Building the Kantorovich potential of six electrons on 11 sites of a triangular lattice

A finite lattice model has six electrons, at most one per site. Along two unit vectors at 60°, the sites are A (2,0), B (0,1), C (1,1), D (2,1), E (3,1), F (0,2), G (1,2), H (2,2), J (3,2), K (0,3), L (1,3):

     A
  B C D E
   F G H J
    K L

The Coulomb pair energy 120/r is rounded to w = 120, 69, 60, 45, 40, 33 at squared distances r² = 1, 3, 4, 7, 9, 13. The mean occupations are ρ = A 0.3, B 0.3, C 0.6, D 0.5, E 0.3, F 0.7, G 0.9, H 0.5, J 0.3, K 0.9, L 0.7. A plan is a mixture of configurations (lists of occupied sites) with these means, and V is the least mean repulsion of any plan. No quantum state with these occupations has less.

The pair energies are
   B   C   D   E   F   G   H   J   K   L
A 69 120 120  69  60  69  60  45  45  45
B    120  60  40 120  69  45  33  60  45
C        120  60 120 120  69  45  69  60
D            120  69 120 120  69  60  69
E                 45  69 120 120  45  60
F                    120  60  40 120  69
G                        120  60 120 120
H                            120  69 120
J                                 45  69
K                                    120

Given any potential u on the sites, call a configuration's repulsion minus its sum of u its net energy. If c is the lowest of the 462 net energies, averaging gives V ≥ c + Σ u_i ρ_i. Start from the Fermi–Amaldi potential, 5/6 of Σ_{j≠i} w_ij ρ_j, rounded: u = A 328, B 332, C 412, D 418, E 334, F 400, G 457, H 418, J 293, K 367, L 384. The lowest is ABDFJL, with c = 982 − 328 − 332 − 418 − 400 − 293 − 384 = −1173, so V ≥ −1173 + 2341.7 = 1168.7.

If every lowest configuration has at most k electrons in a set S, but ρ(S) > k, raising u on S by δ gains δ(ρ(S) − k), until a fuller configuration ties. Each step scans many sets for an S with a large gain. It lists the configurations that are lowest, then one that ties with them soonest and its present net energy. A site written twice counts double, and is raised by 2δ.
1. S = ACDFGHKL has ρ = 5.1 but gets 4 from ABDFJL. ABDFHL has 5 there, at 1131 − 328 − 332 − 418 − 400 − 418 − 384 = −1149, so δ = 24. Now u = (352, 332, 436, 442, 334, 424, 481, 442, 293, 391, 408), c = −1269, V ≥ 1195.1.
2. S = CDFGHK has ρ = 4.1 but gets at most 3 from ABDFHL, ABDFJL. ADFHKL has 4 there, at 1206 − 352 − 442 − 424 − 442 − 391 − 408 = −1253, so δ = 16. Now u = (352, 332, 452, 458, 334, 440, 497, 458, 293, 407, 408), c = −1317, V ≥ 1212.7.
3. S = GKL has ρ = 2.5 but gets at most 2 from ABDFHL, ADFHKL. ABEGKL has 3 there, at 1045 − 352 − 332 − 334 − 497 − 407 − 408 = −1285, so δ = 32. Now u = (352, 332, 452, 458, 334, 440, 529, 458, 293, 439, 440), c = −1381, V ≥ 1228.7.
4. S = CG has ρ = 1.5 but gets at most 1 from ABEGKL, ADFHKL. ACEGKL has 2 there, at 1191 − 352 − 452 − 334 − 529 − 439 − 440 = −1355, so δ = 26. Now u = (352, 332, 478, 458, 334, 440, 555, 458, 293, 439, 440), c = −1407, V ≥ 1241.7.
5. S = FGK has ρ = 2.5 but gets 2 from ABEGKL, ACEGKL. AEFGHK has 3 there, at 1191 − 352 − 334 − 440 − 555 − 458 − 439 = −1387, so δ = 20. Now u = (352, 332, 478, 458, 334, 460, 575, 458, 293, 459, 440), c = −1447, V ≥ 1251.7.
6. S = DGHL has ρ = 2.6 but gets 2 from ABEGKL, ACEGKL, AEFGHK. ABGHKL has 3 there, at 1176 − 352 − 332 − 575 − 458 − 459 − 440 = −1440, so δ = 7. Now u = (352, 332, 478, 465, 334, 460, 582, 465, 293, 459, 447), c = −1461, V ≥ 1255.9.
7. S = BCFG has ρ = 2.5 but gets 2 from ABEGKL, ABGHKL, ACEGKL, AEFGHK. ACFGHK has 3 there, at 1341 − 352 − 478 − 460 − 582 − 465 − 459 = −1455, so δ = 6. Now u = (352, 338, 484, 465, 334, 466, 588, 465, 293, 459, 447), c = −1473, V ≥ 1258.9.
8. S = DGK has ρ = 2.3 but gets 2 from ABEGKL, ABGHKL, ACEGKL, ACFGHK, AEFGHK, BCEGHK, BCEGKL, CDFGJL. BDGJKL has 3 there, at 1119 − 338 − 465 − 588 − 293 − 459 − 447 = −1471, so δ = 2. Now u = (352, 338, 484, 467, 334, 466, 590, 465, 293, 461, 447), c = −1477, V ≥ 1259.5.
9. S = FGKL has ρ = 3.2 but gets at most 3 from ABEGKL, ABGHKL, ACEGKL, ACFGHK, AEFGHK, BCEGHK, BCEGKL, BDGJKL, CDFGJL. AEFGKL has 4 there, at 1176 − 352 − 334 − 466 − 590 − 461 − 447 = −1474, so δ = 3. Now u = (352, 338, 484, 467, 334, 469, 593, 465, 293, 464, 450), c = −1486, V ≥ 1260.1.
10. S = DFGHKL has ρ = 4.2 but gets at most 4 from ABEGKL, ABGHKL, ACEGKL, ACFGHK, AEFGHK, AEFGKL, BCEGKL, BDGJKL, CDFGJL. CDFHKL has 5 there, at 1314 − 484 − 467 − 469 − 465 − 464 − 450 = −1485, so δ = 1. Now u = (352, 338, 484, 468, 334, 470, 594, 466, 293, 465, 451), c = −1490, V ≥ 1260.3.
11. S = CDEGK has ρ = 3.2 but gets at most 3 from ABGHKL, ACFGHK, AEFGHK, AEFGKL, BDGJKL, CDFGJL, CDFHKL. ACEGKL has 4 there, at 1191 − 352 − 484 − 334 − 594 − 465 − 451 = −1489, so δ = 1. Now u = (352, 338, 485, 469, 335, 470, 595, 466, 293, 466, 451), c = −1493, V ≥ 1260.5.
12. S = GHL has ρ = 2.1 but gets 2 from ACEGKL, ACFGHK, AEFGHK, AEFGKL, BCEGKL, BDGJKL, CDFGJL, CDFHKL, CDGJKL. ABGHKL has 3 there, at 1176 − 352 − 338 − 595 − 466 − 466 − 451 = −1492, so δ = 1. Now u = (352, 338, 485, 469, 335, 470, 596, 467, 293, 466, 452), c = −1495, V ≥ 1260.6.
13. S = BCDFFGGKKL has ρ = 7.1 but gets at most 7 from ABGHKL, ACEGKL, ACFGHK, AEFGHK, AEFGKL, BCEGKL, BDGJKL, CDFGJL, CDFHKL, CDGJKL. CEFGKL has 8 there, at 1317 − 485 − 335 − 470 − 596 − 466 − 452 = −1487, so δ = 8. Now u = (352, 346, 493, 477, 335, 486, 612, 467, 293, 482, 460), c = −1551, V ≥ 1261.4.
14. S = GHL has ρ = 2.1 but gets 2 from ACFGHK, AEFGKL, BCEGKL, BDGJKL, CDFGJL, CDFHKL, CDGJKL, CEFGKL. ABGHKL has 3 there, at 1176 − 352 − 346 − 612 − 467 − 482 − 460 = −1543, so δ = 8. Now u = (352, 346, 493, 477, 335, 486, 620, 475, 293, 482, 468), c = −1567, V ≥ 1262.2.
15. S = DEGH has ρ = 2.2 but gets 2 from ABGHKL, ACFGHK, AEFGKL, BCEGKL, BDGJKL, CDFGJL, CDFHKL, CDGJKL, CEFGKL. CEFGHK has 3 there, at 1326 − 493 − 335 − 486 − 620 − 475 − 482 = −1565, so δ = 2. Now u = (352, 346, 493, 479, 337, 486, 622, 477, 293, 482, 468), c = −1571, V ≥ 1262.6.
16. S = ABCDDEFGGHKL has ρ = 7.1 but gets 7 from ABGHKL, ACFGHK, AEFGKL, BCEGKL, BDGJKL, CDFGJL, CDFHKL, CDGJKL, CEFGHK, CEFGKL. ADFGHK has 8 there, at 1332 − 352 − 479 − 486 − 622 − 477 − 482 = −1566, so δ = 5. Now u = (357, 351, 498, 489, 342, 491, 632, 482, 293, 487, 473), c = −1606, V ≥ 1263.1.

The lowest configurations can now be mixed into ρ, and such a plan attains the bound:
probability | configuration | repulsion | sum of u
0.2 | BDGJKL | 1119 | 2725
0.2 | CEFGKL | 1317 | 2923
0.1 | ABGHKL | 1176 | 2782
0.1 | ACFGHK | 1341 | 2947
0.1 | ADFGHK | 1332 | 2938
0.1 | CDFGJL | 1270 | 2876
0.1 | CDFHKL | 1314 | 2920
0.1 | CEFGHK | 1326 | 2932
Hence V = 0.2·1119 + 0.2·1317 + 0.1·1176 + 0.1·1341 + 0.1·1332 + 0.1·1270 + 0.1·1314 + 0.1·1326 = 1263.1, which is 141.44 below the mean field, Σ_{i<j} w_ij ρ_i ρ_j = 1404.54. Relative to that 141.44, the gap was 67% initially, 15% after step 4, 2.5% after step 8, 1.8% after step 12 and 0.35% after step 15.